Handy–Bessis bounds for the asymmetric double well x⁸ − x⁷ + 0.1x⁵ − 0.5x⁴

A particle on the whole line has H = ½p² + V, with V = x⁸ − x⁷ + 0.1x⁵ − 0.5x⁴ and ħ = m = 1. V has a local minimum of −0.411 at x ≈ 1.04; a local minimum of −0.0283 at x ≈ −0.581; a local maximum of 0 at x = 0. Bound the lowest level, E₀.

Bounds, including derived ones, are rounded outwards (lower ones down, upper ones up). Widths come from the printed numbers.

The lowest state has no node, so μₜ = ∫xᵗψ dx are the moments of a positive measure. For a test function h, (H − E)h = R with
  R = −0.5h″ + (x⁸ − x⁷ + 0.1x⁵ − 0.5x⁴ − E)h.
At E = E₀, ∫Rψ dx = 0. Taking h = xᵗ gives
  μₜ₊₈ − μₜ₊₇ + 0.1μₜ₊₅ − 0.5μₜ₊₄ − Eμₜ − 0.5t(t − 1)μₜ₋₂ = 0
With μ₀ = 1, in terms of E, μ₁, μ₂, μ₃, μ₄, μ₅, μ₆ and μ₇,
  μ₈ = E + 0.5μ₄ − 0.1μ₅ + μ₇
  μ₉ = E + Eμ₁ + 0.5μ₄ + 0.4μ₅ − 0.1μ₆ + μ₇
  μ₁₀ = 1 + E + Eμ₁ + Eμ₂ + 0.5μ₄ + 0.4μ₅ + 0.4μ₆ + 0.9μ₇
  μ₁₁ = 1 + 0.9E + 3μ₁ + Eμ₁ + Eμ₂ + Eμ₃ + 0.45μ₄ + 0.41μ₅ + 0.4μ₆ + 1.3μ₇

Their Hankel matrix must be positive. For instance,
  μ₆μ₈ − μ₇² = Eμ₆ + 0.5μ₄μ₆ − 0.1μ₅μ₆ + μ₆μ₇ − μ₇² ≥ 0
Where that fails, some h has R > 0, which the integral above forbids at E₀. At E = −0.03,
  h = x⁴ − 2x³ − 7.6x² + 8.4x + 19.5
  h″ = 12x² − 12x − 15.2
  R = x¹² − 3x¹¹ − 5.6x¹⁰ + 16.1x⁹ + 10.4x⁸ − 19.26x⁷ + 4.64x⁶ − 2.25x⁵ − 9.72x⁴ − 0.06x³ − 6.228x² + 6.252x + 8.185
R is positive, with minimum 0.13 at x ≈ 1.05. As h > 0 too, the local energy E + R/h exceeds E, and E₀ > −0.03 (Barta).
At E = 0.9,
  h = x⁶ − 10x⁴ + 2x³ + 40x² − 7x − 46
  h″ = 30x⁴ − 120x² + 12x + 80
  R = x¹⁴ − x¹³ − 10x¹² + 12.1x¹¹ + 37.5x¹⁰ − 48x⁹ − 33.8x⁸ + 49x⁷ − 21.6x⁶ − 1.1x⁵ + 17x⁴ − 1.8x³ + 24x² + 0.3x + 1.4
R is positive, with minimum 1.4 at x ≈ −0.00625. Here h changes sign at x ≈ −1.23 and 1.47. Kept only where h < 0, so that hR < 0, the test function is a trial state of energy below E, so E₀ < 0.9.
The table has the best bounds found as more moments are used, each with an exactly checked h. Diagonalization guides the search for E. The interval's width is relative to the first excitation energy, E₁ − E₀ ≈ 1.69.

moments up to | matrix size | E₀ | width | seconds
x⁸ | 5 | ≥ −0.42 | — | 0.02
x¹⁰ | 6 | ≥ −0.42 | — | 0.02
x¹² | 7 | ≥ 0.01 | — | 0.03
x¹⁴ | 8 | [0.41, 0.77] | 0.21 | 0.04
x¹⁶ | 9 | [0.44, 0.63] | 0.11 | 0.06
x²⁰ | 11 | [0.507, 0.550] | 0.025 | 0.09
x²⁴ | 13 | [0.521, 0.5307] | 0.0057 | 0.1
x²⁸ | 15 | [0.52771, 0.5295] | 0.0011 | 0.2
x³² | 17 | [0.52783, 0.52817] | 2.0×10⁻⁴ | 0.2
x⁴⁰ | 21 | [0.528093, 0.5281027] | 5.7×10⁻⁶ | 0.4

Any positive factor may multiply both the measure and the test function, which changes the recursion. With moments up to x¹⁶, and factors scaled to the diagonalized state's size:

factor | E₀ | width
exp(−0.3x²) | [0.46, 0.67] | 0.12
exp(−0.8x²) | [0.44, 0.67] | 0.14
exp(−2x²) | [0.41, 0.63] | 0.13
exp(−0.2x⁴) | [0.511, 0.63] | 0.070
exp(−0.5x⁴) | [0.507, 0.60] | 0.055
exp(−x⁴) | ≤ 0.76 | —

With the factor exp(−0.5x⁴),
  R = −0.5h″ + 2x³h′ + (x⁸ − x⁷ − 2x⁶ + 0.1x⁵ − 0.5x⁴ + 3x² − E)h
  μₜ₊₈ − μₜ₊₇ − 2μₜ₊₆ + 0.1μₜ₊₅ − 0.5μₜ₊₄ + (2t + 3)μₜ₊₂ − Eμₜ − 0.5t(t − 1)μₜ₋₂ = 0
At E = 0.5,
  h = x⁸ − 4x⁶ + 2.3x⁵ + 10.4x⁴ − 0.7x³ − 10.5x² + 5.4x + 20.9
  h′ = 8x⁷ − 24x⁵ + 11.5x⁴ + 41.6x³ − 2.1x² − 21x + 5.4
  h″ = 56x⁶ − 120x⁴ + 46x³ + 124.8x² − 4.2x − 21
  R = x¹⁶ − x¹⁵ − 6x¹⁴ + 6.4x¹³ + 15.6x¹² − 16.1x¹¹ − 9.37x¹⁰ + 17.19x⁹ − 29.27x⁸ − 2.5x⁷ + 52.39x⁶ − 8.06x⁵ − 29.15x⁴ + 4.35x³ + 5.55x² − 0.6x + 0.05
R is positive, with minimum 0.034 at x ≈ 0.0524. Also h > 0, so E₀ > 0.5.
At E = 0.63,
  h = x⁶ − x⁵ − 3.5x⁴ + 0.5x³ + 4.4x² − 2.3x − 7.8
  h′ = 6x⁵ − 5x⁴ − 14x³ + 1.5x² + 8.8x − 2.3
  h″ = 30x⁴ − 20x³ − 42x² + 3x + 8.8
  R = x¹⁴ − 2x¹³ − 4.5x¹² + 6.1x¹¹ + 10.3x¹⁰ − 7.55x⁹ + 2.5x⁸ − 0.41x⁷ − 25.96x⁶ + 5.5x⁵ + 21.905x⁴ − 1.815x³ − 5.172x² − 0.051x + 0.514
R is positive, with minimum 0.057 at x ≈ 0.422. Here h changes sign at x ≈ −1.30 and 2.28, so E₀ < 0.63.

moments up to | E₀ with this factor | width | seconds
x⁸ | ≥ −13.79 | — | 0.02
x¹⁰ | [−1.29, 1.19] | 1.5 | 0.03
x¹² | [0.39, 1.19] | 0.47 | 0.03
x¹⁴ | [0.39, 0.60] | 0.12 | 0.04
x¹⁶ | [0.507, 0.60] | 0.055 | 0.05
x²⁰ | [0.5264, 0.5311] | 0.0028 | 0.1
x²⁴ | [0.528055, 0.52844] | 2.3×10⁻⁴ | 0.2
x²⁸ | [0.528086, 0.528125] | 2.3×10⁻⁵ | 0.2
x³² | [0.5280976, 0.5281005] | 1.7×10⁻⁶ | 0.3
x⁴⁰ | [0.52809979, 0.52809982] | 1.8×10⁻⁸ | 0.5

E₀ is concave in the coefficient of x⁴ in V, with slope ⟨x⁴⟩. The same method gives E₀ ≥ 0.5003959 at −0.6 and E₀ ≥ 0.5539875 at −0.4. The chords to E₀ ≤ 0.52809982 at −0.5 put ⟨x⁴⟩ in [0.258, 0.278], and diagonalization gives 0.268.

Perturbation theory about the oscillator 8x², whose lowest state is exp(−2x²), multiplies that state by 1 + h₁ + h₂ + …, with
  h₁ = (43680x + 2145675x² + 58240x³ − 6300x⁴ + 69888x⁵ − 78400x⁶ + 76800x⁷ − 67200x⁸)/2150400
Its partial sums, of the terms as rounded, compare with the best bounds on E₀ as follows.

order | energy term | sum | (sum − nearer bound)/(E₁ − E₀)
0 and 1 | 4105/4096 ≈ 1.0022 | 1.0022 | 0.28
2 | ≈ −0.2318 | 0.7704 | 0.14
3 | ≈ −0.0948 | 0.6756 | 0.087
4 | ≈ −0.0879 | 0.5877 | 0.035
5 | ≈ 0.5170 | 1.1047 | 0.34
6 | ≈ −12.8565 | −11.7518 | −7.3

Let E* be the lowest level for V = x⁸ − x⁷ + 0.05x⁵ − 0.5x⁴. With test functions exp(−0.5x⁴) h,
  R = −0.5h″ + 2x³h′ + (x⁸ − x⁷ − 2x⁶ + 0.05x⁵ − 0.5x⁴ + 3x² − E)h
  μₜ₊₈ − μₜ₊₇ − 2μₜ₊₆ + 0.05μₜ₊₅ − 0.5μₜ₊₄ + (2t + 3)μₜ₊₂ − Eμₜ − 0.5t(t − 1)μₜ₋₂ = 0
  μ₈ = E − 3μ₂ + 0.5μ₄ − 0.05μ₅ + 2μ₆ + μ₇
  μ₉ = E + Eμ₁ − 3μ₂ − 5μ₃ + 0.5μ₄ + 0.45μ₅ + 1.95μ₆ + 3μ₇
  μ₁₀ = 1 + 3E + Eμ₁ − 9μ₂ + Eμ₂ − 5μ₃ − 5.5μ₄ + 0.35μ₅ + 6.45μ₆ + 4.95μ₇
At E = 0.3,
  h = x⁴ + 0.4x³ − 1.2x² + 3.3
  h′ = 4x³ + 1.2x² − 2.4x
  h″ = 12x² + 2.4x − 2.4
  R = x¹² − 0.6x¹¹ − 3.6x¹⁰ + 0.45x⁹ + 5.22x⁸ − 3.56x⁷ + 5x⁶ + 3.765x⁵ − 10.35x⁴ − 0.12x³ + 4.26x² − 1.2x + 0.21
R is positive, with minimum 0.040 at x ≈ 0.791. Also h > 0, so E* > 0.3.
At E = 0.62,
  h = x⁶ − x⁵ − 3.5x⁴ + 0.5x³ + 4.3x² − 2.3x − 7.6
  h′ = 6x⁵ − 5x⁴ − 14x³ + 1.5x² + 8.6x − 2.3
  h″ = 30x⁴ − 20x³ − 42x² + 3x + 8.6
  R = x¹⁴ − 2x¹³ − 4.5x¹² + 6.05x¹¹ + 10.25x¹⁰ − 7.275x⁹ + 2.875x⁸ − 0.835x⁷ − 26.185x⁶ + 5.89x⁵ + 21.07x⁴ − 1.81x³ − 4.466x² − 0.074x + 0.412
R is positive, with minimum 0.044 at x ≈ 0.398. Here h changes sign at x ≈ −1.29 and 2.28, so E* < 0.62.
Moments up to x⁴⁰ put E* in [0.51721091, 0.51721094], and E* − E₀ in [−0.01088891, −0.01088885].